Rydberg blockade on a 17-site patch of the kagome lattice, at detuning Δ = 3

17 atoms sit on a triangular grid of spacing 1 (dots are empty):
   1   2   3   4
 5   .   6   .   7
   8   9  10  11
 .  12   .  13   .
  14  15  16  17
A radius of 1.3 blockades 25 pairs. No such pair may be doubly excited. In units of half the Rabi frequency, H = −Σ σˣᵢ − Δk on the allowed configurations, where k counts excited atoms and Δ = 3. Bound the lowest energy E₀.

Bounds, including those on Hψ/ψ, ⟨k⟩ and the cliques' levels, are rounded outwards (lower ones down, upper ones up). Widths come from the printed bounds.

Keeping the blockade only inside the cliques {1,5}, {2,3,6}, {4,7}, {8,9,12}, {10,11}, {13,16,17}, {14,15} enlarges the space, which can only lower the energy. Each clique is then a superatom whose drive grows as √size, with lowest level −(3 + √(9 + 4×3))/2 > −3.792 and −(3 + √(9 + 4×2))/2 > −3.562, so E₀ ≥ −3×3.792 − 4×3.562 = −25.624.

Off-diagonal elements are ≤ 0, so E₀ ≥ min Hψ/ψ for any ψ > 0 (Barta). The N(k) configurations with k excitations leave at most F(k) atoms free to be excited. Take ψ = 1.5ᵏ. Then Hψ/ψ (last column) is lowest for an excited set that leaves the most free:
k | N | such a set | its free atoms | F | −k/1.5 − 3k − 1.5F ≥
0 | 1 | {} | {1…17} | 17 | −25.5
1 | 17 | {1} | {3,4,6…17} | 14 | −24.67
2 | 111 | {1,3} | {7…17} | 11 | −23.84
3 | 353 | {1,3,7} | {8,9,10,12…17} | 9 | −24.5
4 | 570 | {1,3,7,8} | {10,13…17} | 6 | −23.67
5 | 440 | {1,3,7,8,10} | {14,15,16,17} | 4 | −24.34
6 | 133 | {1,3,7,8,10,14} | {16,17} | 2 | −25
7 | 9 | {1,3,7,8,10,14,16} | {} | 0 | −25.67
So this ψ gives E₀ ≥ −25.67. From above, ψ = 4.1ᵏ weights the rows by N×16.81ᵏ, mostly k = 5 (8.4%), k = 6 (42.6%) and k = 7 (48.4%). The unrounded weights give ⟨k⟩ ≥ 6.386, so E₀ ≤ −(3 + 2/4.1)⟨k⟩ ≤ −22.27.

Now let ψ be any function of k. Barta gives E₀ ≥ −24.95 if every ratio r(k) = ψ(k+1)/ψ(k) has F(k)r(k) ≤ 24.95 − 3k − k/r(k−1). Rounding each down:
  r(0) = 24.95/17 → 1.467
  r(1) = (24.95 − 3 − 1/1.467)/14 → 1.519
  r(2) = (24.95 − 6 − 2/1.519)/11 → 1.603
  r(3) = (24.95 − 9 − 3/1.603)/9 → 1.564
  r(4) = (24.95 − 12 − 4/1.564)/6 → 1.732
  r(5) = (24.95 − 15 − 5/1.732)/4 → 1.765
  r(6) = (24.95 − 18 − 6/1.765)/2 → 1.775
and finally 24.95 − 21 − 7/1.775 ≈ 0.0063 ≥ 0. This is a tridiagonal eigenproblem with squared off-diagonals (k+1)F(k) = 17, 28, 33, 36, 30, 24, 14. Rayleigh's upper bound replaces F(k) by its mean (k+1)N(k+1)/N(k), giving 17, 2²×111/17 ≈ 26.1, 3²×353/111 ≈ 28.6, 4²×570/353 ≈ 25.8, 5²×440/570 ≈ 19.3, 6²×133/440 ≈ 10.9, 7²×9/133 ≈ 3.32.

Or each excited atom brings its own factor:
atoms | neighbours | factor | true occupation ≈
1, 4 | 1: {2,5} | 1.9 | 0.67
5, 7 | 5: {1,8} | 1.55 | 0.23
14, 17 | 14: {12,15} | 1.72 | 0.65
2, 3 | 2: {1,3,6} | 1.48 | 0.23
8, 11 | 8: {5,9,12} | 1.9 | 0.67
15, 16 | 15: {12,14,16} | 1.72 | 0.22
6 | 6: {2,3,9,10} | 1.09 | 0.44
9, 10 | 9: {6,8,10,12} | 1.53 | 0.23
12, 13 | 12: {8,9,14,15} | 0.25 | 0.001
Of the 1634 configurations, none is worse than the first of these three:
  {5,7,12,13} excited, {2,3,6} free: −12 − 2/1.55 − 2/0.25 − 2×1.48 − 1.09 ≥ −25.341
  {5,12} excited, {2,3,4,6,7,10,11,13,16,17} free: −6 − 1/1.55 − 1/0.25 − 2×1.48 − 2×1.9 − 1.09 − 1.55 − 1.53 − 0.25 − 2×1.72 ≥ −25.266
  {5,6,7,12,13} excited, none free: −15 − 2/1.55 − 1/1.09 − 2/0.25 ≥ −25.208
So E₀ ≥ −25.341, against −25.67 with one factor.

Barta's and Rayleigh's bounds, each optimized separately, with parameters counted after symmetry and widths relative to the 2.5321 that driving provably gains below −21:
  ψ(k), from the two tridiagonal eigenvalues (7 parameters): [−24.9469, −22.4405], 99.0%
  a factor per excited atom (9 parameters): [−25.1905, −23.4920], 67%
  × a function of k (15 parameters, 0.1 s): [−24.4655, −23.4926], 38%
  × a factor per free atom (23 parameters, 0.2 s): [−23.6808, −23.5135], 6.6%
  × pair factors at distance 2 in the blockade graph (33 parameters, 0.4 s): [−23.6657, −23.5139], 6.0%
  eigenvector (all 1634 configurations): [−23.5322, −23.5321]

Eigenvectors also give E₀ ≥ −21.9749 at Δ = 2.75 and −25.1145 at 3.25. By concavity in Δ, the ground state's ⟨k⟩ lies between 4(23.5321 − 21.9749) = 6.2288 and 4(25.1145 − 23.5321) = 6.3296. So a measurement finds one of the 9 maximum independent sets with probability ≥ ⟨k⟩ − 6 ≥ 0.2288 (numerically 0.47).